Orientation of CuCN in 15 kV/cm and 200 GW/cm²

Treat CuCN as a rigid linear rotor with B = 4.178 GHz. A static field of 15 kV/cm acts on its dipole of 7.05 D, and a nonresonant laser of 200 GW/cm², polarized along that field, acts on its polarizability anisotropy of 3.6 Å³ (B3LYP/def2-TZVPPD). The coupling is 0.5034 GHz per D·kV/cm and 0.3163 GHz per Å³·GW/cm². In units of B, rounded, with constants dropped and nuclear spin ignored,

H = J² − 12.7 cos θ − 54.5 cos²θ,

where θ is the angle between axis and field. The angular momentum J has projection M = 0 on the field. Bound the lowest energy E in this sector, and its ⟨cos θ⟩. All claims are about this model, not about experiment.

Bounds, including derived ones and the tabulated min U and max U, are rounded outwards (lower ones down, upper ones up). Slacks come from the printed numbers.

Put c = cos θ and write the state's θ dependence as f(c). Then H takes f to −(1 − c²)f″ + 2cf′ + (−12.7c − 54.5c²)f. Dropping the derivatives gives E ≥ −67.20, from c = 1. The field-free state f = 1 has ⟨c⟩ = 0 and ⟨c²⟩ = 1/3, so E ≤ −18.16.

For f = exp(∫W dc) the local energy is

U = −12.7c − 54.5c² + 2cW − (1 − c²)(W′ + W²),

and Barta's inequalities put E between its least and greatest values on [−1, 1]. The least is concave in W, so finding a good polynomial W is a convex problem.

W = 6.35 gives U ≈ −40.323 − 14.178c², with minima −54.50 at c = ±1.

W = 6.37 + 0.94c gives U = −41.5169 − 11.9356c − 11.9867c² + 11.9756c³ + 0.8836c⁴, with minima −52.660 at c = −1 and −52.692 at c = 0.94.

W = 6.8254 + 0.9583c − 0.4754c² gives U ≈ −47.544385 − 11.179962c + 0.532237c² + 12.091113c³ − 5.797257c⁴ − 0.911152c⁵ + 0.226005c⁶, with minima −52.58340 at c = −1, −52.58344 at c = 0.87 and −52.58340 at c = 1.

In the table, Ritz's upper bound uses a polynomial f of one degree more than W. Degree 25 gives E ≤ −52.57574483, which is 34.4 below the field-free state's energy. Slack is the distance from min U up to that bound, relative to 34.4. The moments are those of the dual optimum, an uncertified distribution on the lowest points of U.

degree of W | min U | slack | max U | Ritz | ⟨c⟩ | ⟨c²⟩ | time
0 | −54.5 | 5.6% | −40 | −34 | 2×10⁻¹¹ | 1.000 | 30 ms
1 | −52.70 | 0.36% | −39 | −43.9 | 0.875 | 0.879 | 40 ms
2 | −52.5835 | 0.023% | −43.6 | −49.0 | 0.928 | 0.873 | 70 ms
3 | −52.57628 | 0.0016% | −46.3 | −51.3 | 0.931 | 0.873 | 90 ms
5 | −52.5757510 | 1.8×10⁻⁵% | −49.2 | −52.484 | 0.932 | 0.873 | 200 ms

The state of degree 25 has ⟨c⟩ = 0.932 and ⟨c²⟩ = 0.873. Altogether −52.5757510 ≤ E ≤ −52.57574483, or about −219.7 GHz for CuCN. Barta's lower bound is closer than Ritz's upper one in every row. The constant W = 12.7/2 would make U flat, and the bound exact, if the cos²θ coupling were W² ≈ 40.3 in place of 54.5.

E is concave in the coupling x = 12.7 of cos θ, with slope −⟨cos θ⟩. Lower bounds on either side (each from its own W), with the Ritz bound at x (rounded up), therefore enclose the slope. W of degree 0 gives E ≥ −58 at x = −17.3 and E ≥ −81 at 42.7, so (−58 + 52)/30 ≤ ⟨cos θ⟩ ≤ (−52 + 81)/30, or −0.2 ≤ ⟨cos θ⟩ ≤ 1.0 (one side is trivial). W of degree 1 gives E ≥ −44 at x = 2.7 and E ≥ −61.91 at 22.7, so (−44 + 52.57)/10 ≤ ⟨cos θ⟩ ≤ (−52.57 + 61.91)/10, or 0.857 ≤ ⟨cos θ⟩ ≤ 0.934. W of degree 5 gives E ≥ −52.482597 at x = 12.6 and E ≥ −52.66891 at 12.8, so (−52.482597 + 52.575744)/0.1 ≤ ⟨cos θ⟩ ≤ (−52.575744 + 52.66891)/0.1, or 0.93147 ≤ ⟨cos θ⟩ ≤ 0.93166. The mean dipole of CuCN along the field is between 6.5668 and 6.5683 D.

Gaps and ratios use the printed bounds unless stated. Intermediate decimals and uncertified values are each rounded from full precision. The final lower bound is the table's at degree 5.